Handy–Bessis bounds for the potential x³ on x > 0

A particle is held in x > 0 by a hard wall, where ψ = 0. It has H = ½p² + V, with V = x³ and ħ = m = 1. Bound the lowest level, E₀.

Bounds, including derived ones, are rounded outwards (lower ones down, upper ones up). Unless stated otherwise, widths come from the printed numbers.

The lowest state has no node, so μₜ = ∫xᵗψ dx are the moments of a positive measure. For a test function h, (H − E)h = R with
  R = −0.5h″ + (x³ − E)h.
At E = E₀, ∫Rψ dx = −σh(0), where σ = 0.5|ψ′| at x = 0. Taking h = xᵗ gives
  μₜ₊₃ − Eμₜ − 0.5t(t − 1)μₜ₋₂ + σδₜ₀ = 0
With μ₀ = 1, in terms of E, μ₁, μ₂ and μ₃,
  σ = E − μ₃
  μ₄ = Eμ₁
  μ₅ = 1 + Eμ₂
  μ₆ = 3μ₁ + Eμ₃

Their Hankel matrix must be positive, also when weighted by x. For instance,
  μ₂μ₄ − μ₃² = Eμ₁μ₂ − μ₃² ≥ 0
  μ₃μ₅ − μ₄² = μ₃ − E²μ₁² + Eμ₂μ₃ ≥ 0
Where that fails, some h has R > 0 and is not negative at a wall, which the integral above forbids at E₀. At E = 1.5,
  h = x³ − 4x² + 4x + 0.4
  h″ = 6x − 8
  R = x⁶ − 4x⁵ + 4x⁴ − 1.1x³ + 6x² − 9x + 3.4
R is positive for x > 0, with minimum 0.055 at x ≈ 0.751. As h > 0 too, the local energy E + R/h exceeds E, and E₀ > 1.5 (Barta).
At E = 2.5,
  h = x⁵ − 5.7x⁴ + 10x³ − 2.8x² − 4.7x + 0.01
  h″ = 20x³ − 68.4x² + 60x − 5.6
  R = x⁸ − 5.7x⁷ + 10x⁶ − 5.3x⁵ + 9.55x⁴ − 34.99x³ + 41.2x² − 18.25x + 2.775
R is positive for x > 0, with minimum 0.049 at x ≈ 0.391. Here h(0) = 0.01, and h changes sign at x ≈ 0.00212 and 1.88. Kept only where h < 0, so that hR < 0, the test function is a trial state of energy below E, so E₀ < 2.5.
The table has the best bounds found as more moments are used, each with an exactly checked h. Diagonalization guides the search for E. The interval's width is relative to the first excitation energy, E₁ − E₀ ≈ 4.01.

moments up to | matrix size | E₀ | width | seconds
x⁴ | 3 | ≥ −0.1 | — | 0.03
x⁶ | 4 | ≥ 1.7 | — | 0.03
x⁸ | 5 | [1.82, 2.44] | 0.15 | 0.04
x¹⁰ | 6 | [2.241, 2.44] | 0.050 | 0.04
x¹² | 7 | [2.251, 2.289] | 0.0095 | 0.05
x¹⁴ | 8 | [2.2737, 2.2803] | 0.0016 | 0.06
x¹⁶ | 9 | [2.27606, 2.27702] | 2.4×10⁻⁴ | 0.08
x²⁰ | 11 | [2.276517, 2.276551] | 8.5×10⁻⁶ | 0.1
x²⁴ | 13 | [2.27652215, 2.2765232] | 2.6×10⁻⁷ | 0.2

With moments up to x¹⁰: leaving out the matrix weighted by x changes the unrounded width by less than 3%. Any positive factor may multiply both the measure and the test function, which changes the recursion. With moments up to x¹⁰, and factors scaled to the diagonalized state's size:

factor | E₀ | width
exp(−0.7x) | [2.22, 2.35] | 0.032
exp(−2x) | [2.227, 2.315] | 0.022
exp(−5x) | [2.15, 2.327] | 0.044
exp(−0.4x²) | [2.259, 2.288] | 0.0072
exp(−x²) | [2.2759, 2.2787] | 7.0×10⁻⁴
exp(−2x²) | [−27.2, 2.38] | 7.4

With the factor exp(−x²),
  R = −0.5h″ + 2xh′ + (x³ − 2x² + 1 − E)h
  μₜ₊₃ − 2μₜ₊₂ + [(2t + 1) − E]μₜ − 0.5t(t − 1)μₜ₋₂ + σδₜ₀ = 0
At E = 2.24,
  h = x⁵ − 10x⁴ + 25x³ − 5x² + 63x + 0.05
  h′ = 5x⁴ − 40x³ + 75x² − 10x + 63
  h″ = 20x³ − 120x² + 150x − 10
  R = x⁸ − 12x⁷ + 45x⁶ − 46.24x⁵ + 5.4x⁴ − 16.95x³ + 46.1x² − 27.12x + 4.938
R is positive for x > 0, with minimum 0.10 at x ≈ 1.03. Also h > 0, so E₀ > 2.24.
At E = 2.28,
  h = x⁵ + 0.2x⁴ − 5.25x³ − 0.1x² − 22.3x + 0.002
  h′ = 5x⁴ + 0.8x³ − 15.75x² − 0.2x − 22.3
  h″ = 20x³ + 2.4x² − 31.5x − 0.2
  R = x⁸ − 1.8x⁷ − 5.65x⁶ + 19.12x⁵ − 20.756x⁴ + 9.822x³ − 1.476x² − 0.306x + 0.09744
R is positive for x > 0, with minimum 0.0032 at x ≈ 0.656. Here h(0) = 0.002, and h changes sign at x ≈ 8.97×10⁻⁵ and 2.77, so E₀ < 2.28.

moments up to | E₀ with this factor | width | seconds
x⁴ | ≥ 0.9 | — | 0.2
x⁶ | [2.14, 2.60] | 0.11 | 0.03
x⁸ | [2.248, 2.2789] | 0.0077 | 0.05
x¹⁰ | [2.2759, 2.2787] | 7.0×10⁻⁴ | 0.06
x¹² | [2.27634, 2.27658] | 6.0×10⁻⁵ | 0.06
x¹⁴ | [2.276508, 2.276529] | 5.2×10⁻⁶ | 0.07
x¹⁶ | [2.27652226, 2.2765233] | 2.6×10⁻⁷ | 0.09

Together, these bounds put E₀ in [2.27652226, 2.2765232]. E₀ is concave in the coefficient of x³ in V, with slope ⟨x³⟩. The same method gives E₀ ≥ 2.1825736 at 0.9 and E₀ ≥ 2.364988 at 1.1. The chords to E₀ ≤ 2.2765232 at 1 put ⟨x³⟩ in [0.884, 0.940], and diagonalization gives 0.911.